Ground-state bootstrap of four capacitively coupled Josephson junctions

Superconducting islands 1, 2, 3 and 4 and the ground, 0, are joined by the junctions 1–4 (area 2), 2–3, 2–4 and 4–0. A junction of the default area, 1, has capacitance C and Josephson energy 10, in units of e²/2C. A further capacitance 2C joins each of 1–0, 2–0, 3–0 and 4–0. H = 4nᵀc⁻¹n + V, where c is the capacitance matrix in units of C, nⱼ = −i ∂/∂φⱼ counts Cooper pairs, with no cut-off, and
  V = −10 cos φ₄ − 20 cos(φ₁ − φ₄) − 10 cos(φ₂ − φ₄) − 10 cos(φ₂ − φ₃).
Bound the ground energy E₀ on both sides.

Bounds, including derived ones, are rounded outwards (lower ones down, upper ones up). Gaps and growth factors come from the printed numbers.

Here c = [4, 0, 0, −2; 0, 4, −1, −1; 0, −1, 3, 0; −2, −1, 0, 6], so the charging energy is (63n₁² + 12n₁n₂ + 4n₁n₃ + 44n₁n₄ + 60n₂² + 40n₂n₃ + 24n₂n₄ + 76n₃² + 8n₃n₄ + 44n₄²)/52. The ground state is invariant under (φ₁, φ₂, φ₃, φ₄) → (−φ₁, −φ₂, −φ₃, −φ₄). For an angle θ, write i[H, θ] = 2κm with [θ, m] = i, and V′ = i[m, V]. The stationarity of m sin tθ is the recursion 2κt⟨m cos tθ m⟩ = ⟨V′ sin tθ⟩ − ½κt³⟨cos tθ⟩. For instance, at t = 1:
  θ = φ₁ − φ₄: κ = 63/52, m = (41n₁ − 6n₂ − 2n₃ − 22n₄)/63, V′ = (−220 sin φ₄ + 1260 sin(φ₁ − φ₄) + 160 sin(φ₂ − φ₄) − 40 sin(φ₂ − φ₃))/63
    ⟨m cos θ m⟩ = (65520 + 11440⟨cos φ₁⟩ − 3969⟨cos(φ₁ − φ₄)⟩ + 8320⟨cos(φ₁ − φ₂)⟩ − 11440⟨cos(φ₁ − 2φ₄)⟩ − 65520⟨cos(2φ₁ − 2φ₄)⟩ − 8320⟨cos(φ₁ + φ₂ − 2φ₄)⟩ + 2080⟨cos(φ₁ + φ₂ − φ₃ − φ₄)⟩ − 2080⟨cos(φ₁ − φ₂ + φ₃ − φ₄)⟩)/15876
  θ = φ₂ − φ₄: κ = 20/13, m = −0.2n₁ + 0.6n₂ + 0.2n₃ − 0.4n₄, V′ = −4 sin φ₄ + 4 sin(φ₁ − φ₄) + 10 sin(φ₂ − φ₄) + 4 sin(φ₂ − φ₃)
    ⟨m cos θ m⟩ = 1.625 + 0.65⟨cos φ₂⟩ + 0.65⟨cos(φ₁ − φ₂)⟩ − 0.25⟨cos(φ₂ − φ₄)⟩ + 0.65⟨cos(φ₃ − φ₄)⟩ − 0.65⟨cos(φ₂ − 2φ₄)⟩ − 0.65⟨cos(φ₁ + φ₂ − 2φ₄)⟩ − 1.625⟨cos(2φ₂ − 2φ₄)⟩ − 0.65⟨cos(2φ₂ − φ₃ − φ₄)⟩

For a real periodic F, H is the local energy ε = (H exp F)/exp F plus a positive form in the operators ∂ⱼ − ∂ⱼF. Take
  F = 1.3 cos φ₄ + 2.5 cos(φ₁ − φ₄) + 1.2 cos(φ₂ − φ₄) + 1.5 cos(φ₂ − φ₃)
  ∂₁F = −2.5 sin(φ₁ − φ₄)
  ∂₂F = −1.2 sin(φ₂ − φ₄) − 1.5 sin(φ₂ − φ₃)
  ∂₃F = 1.5 sin(φ₂ − φ₃)
  ∂₄F = −1.3 sin φ₄ + 2.5 sin(φ₁ − φ₄) + 1.2 sin(φ₂ − φ₄)
  ε = (−79931 − 14300 cos φ₁ − 9984 cos φ₂ − 92560 cos φ₄ − 176500 cos(φ₁ − φ₄) − 9600 cos(φ₁ − φ₂) − 84800 cos(φ₂ − φ₄) − 75200 cos(φ₂ − φ₃) − 11520 cos(φ₃ − φ₄) + 7436 cos 2φ₄ + 14300 cos(φ₁ − 2φ₄) + 9984 cos(φ₂ − 2φ₄) + 3120 cos(φ₂ − φ₃ + φ₄) − 3120 cos(φ₂ − φ₃ − φ₄) + 39375 cos(2φ₁ − 2φ₄) + 9600 cos(φ₁ + φ₂ − 2φ₄) − 3000 cos(φ₁ + φ₂ − φ₃ − φ₄) + 3000 cos(φ₁ − φ₂ + φ₃ − φ₄) + 11520 cos(2φ₂ − 2φ₄) + 11520 cos(2φ₂ − φ₃ − φ₄) + 21600 cos(2φ₂ − 2φ₃))/10400
A sum of squares proves ε ≥ −41.7, so E₀ ≥ −41.7.

At level L, an operator O combines products of up to L of V's exponentials, and of up to L − 1 with one nⱼ. Every state has ⟨O†O⟩ ≥ 0, and the ground state is stationary and has ⟨O†[H, O]⟩ ≥ 0 too. The least and greatest ⟨H⟩ that they allow bound E₀, by exactly checked semidefinite duals. The gap is from the lower bound to the best trial energy, relative to the zero-point energy, E₀ − min V ≈ 10.5.

L | operators | lower, from ⟨O†O⟩ alone | lower | upper | gap | seconds
1 | 13 | −40.06 | −40.00 | none | 0.051 | 0.1
2 | 77 | −39.482 | −39.4703 | −37.91 | 3.5×10⁻⁴ | 36

Trial states give E₀ ≤ −36.86 (a product state) and E₀ ≤ −39.4666 (all |nⱼ| ≤ 9). With constraints left out at level 2:

restriction | lower | distance from the best trial energy grows by
no exponential multiplies an nⱼ | −39.538 | ×19
only multiples of one term's angle | −39.4713 | ×1.3
no product of two exponentials | −39.495 | ×7.7

The constraints bound other means too. The last two columns are uncertified.

mean of | certified at level 2, with ⟨H⟩ ≤ the trial energy | an optimum of ⟨O†O⟩ ≥ 0 at level 1 | product state
cos(φ₁ − φ₄) | [0.91405, 0.91433] | 0.91 | 0.86
cos(φ₂ − φ₃) | [0.8506, 0.8518] | 0.85 | 0.78
cos(φ₂ − φ₄) | [0.86907, 0.86996] | 0.87 | 0.86
cos φ₄ | [0.90662, 0.90723] | 0.91 | 0.95

O = −sin φ₄ − 0.2 sin(φ₁ − φ₄) − 0.6 sin(φ₂ − φ₄) + 0.3 sin(φ₂ − φ₃) has zero mean, ⟨O[H, O]⟩ ≤ 0.42 and ⟨O²⟩ ≥ 0.16, so E₁ − E₀ ≤ 2.625 (diagonalization gives 2.394). The harmonic approximation min V + ½Σω, with min V ≈ −50 and ω ≈ 2.54, 4.83, 6.69, 7.65, gives −39.145, which is provably too high.